Stability against breakup of d p p̄ μ⁻

Four point charges move in continuous three-dimensional space, with H = Σ pᵢ²/2mᵢ + Σᵢ<ⱼ qᵢqⱼ/rᵢⱼ and ħ = 1. Particles 1 to 4 are d, p, p̄, μ⁻, with charges +1, +1, −1, −1 and masses 17.75, 8.88, 8.88, 1 in muon masses, so that energies are in muonic hartree. Only Coulomb forces act, and nothing decays. E is the bottom of the spectrum, at zero total momentum. Labels such as 13 name groups of particles. Is there a bound state, and by how much?

All bounds are rounded outwards (lower ones down, upper ones up). Percentages come from the printed numbers and, except the first trial function's, are rounded down.

By the HVZ theorem the continuum starts at the lowest breakup into two fragments. A trial energy proves binding only against lower bounds on those. A fragment with no attraction counts as 0, and a pair with attraction −g/r and ν = 1/mᵢ + 1/mⱼ has −g²/(2ν). Triples are bounded below by a verified local energy (Barta) or by their pairs. Upper bounds come from Gaussians or from their own breakups. Rounded outwards:
13 (d p̄): g = 1, ν = 1/17.75 + 1/8.88, energy [−2.959445, −2.959444]
14 (d μ⁻): g = 1, ν = 1/17.75 + 1, energy [−0.473334, −0.473333]
23 (p p̄): g = 1, ν = 1/8.88 + 1/8.88, energy −2.22
24 (p μ⁻): g = 1, ν = 1/8.88 + 1, energy [−0.449393, −0.449392]
123 (d p p̄): [−2.965320, −2.959444], not shown to be below its pair 13
124 (d p μ⁻): [−0.514185, −0.512695], at least 8.3% below its pair 14
134 (d p̄ μ⁻): [−2.965240, −2.959444], not shown to be below its pair 13
234 (p p̄ μ⁻): [−2.223040, −2.220000], not shown to be below its pair 23

The breakups are:
fragments | their charges | energy
13 + 24 | 0, 0 | [−3.408838, −3.408836]
134 + 2 | −1, +1 | [−2.965240, −2.959444]
123 + 4 | +1, −1 | [−2.965320, −2.959444]
14 + 23 | 0, 0 | [−2.693334, −2.693333]
234 + 1 | −1, +1 | [−2.223040, −2.220000]
124 + 3 | +1, −1 | [−0.514185, −0.512695]
12 + 34 | +2, −2 | 0
The lowest is 13 + 24.

A first trial function is exp(−Σ aᵢⱼrᵢⱼ²), with a₁₃ = 9.9, a₁₄ = 0.0037, a₂₃ = 0.038, a₂₄ = 0.23 and the rest zero. Its kinetic energy is (3/2)Σaν ≈ (3/2)(9.9 × 0.1690 + 0.0037 × 1.056 + 0.038 × 0.2252 + 0.23 × 1.113) ≈ 2.91. Each ⟨1/r⟩ is √(8/(πΩ)), where Ω is the pair's resistance in a network of conductances aᵢⱼ: Ω₁₂ = 24.10, Ω₁₃ = 0.1010, Ω₁₄ = 27.62, Ω₂₃ = 24.02, Ω₂₄ = 4.285, Ω₃₄ = 27.54. The potential energy is 0.3251 − 5.021 − 0.3036 − 0.3256 − 0.7709 + 0.3041 ≈ −5.79. The total, about −2.88, is 16% short of −3.408838.

Sums of such Gaussians, with every aᵢⱼ locally optimized as a random search adds terms, under a growing cap on their widths, give in ball arithmetic the upper bounds U. Margins are relative, and rounded down.
Gaussians | U | margin below −3.408838 | seconds
1 | −2.8914 | −15.2% | 0.2
3 | −3.3214 | −2.57% | 0.6
8 | −3.4000 | −0.260% | 1.5
20 | −3.408151 | −0.0202% | 3.4
60 | −3.408730 | −0.00317% | 6.2
200 | −3.408790 | −0.00141% | 20

The best U stays 4.6×10⁻⁵ above the fragments' upper bound, with ⟨r₃₄⟩ = 57 in the last trial state. So no binding is found, though these bounds don't exclude it. A separate splitting of H into triples gives E ≥ −3.634, so the binding energy is at most 0.226.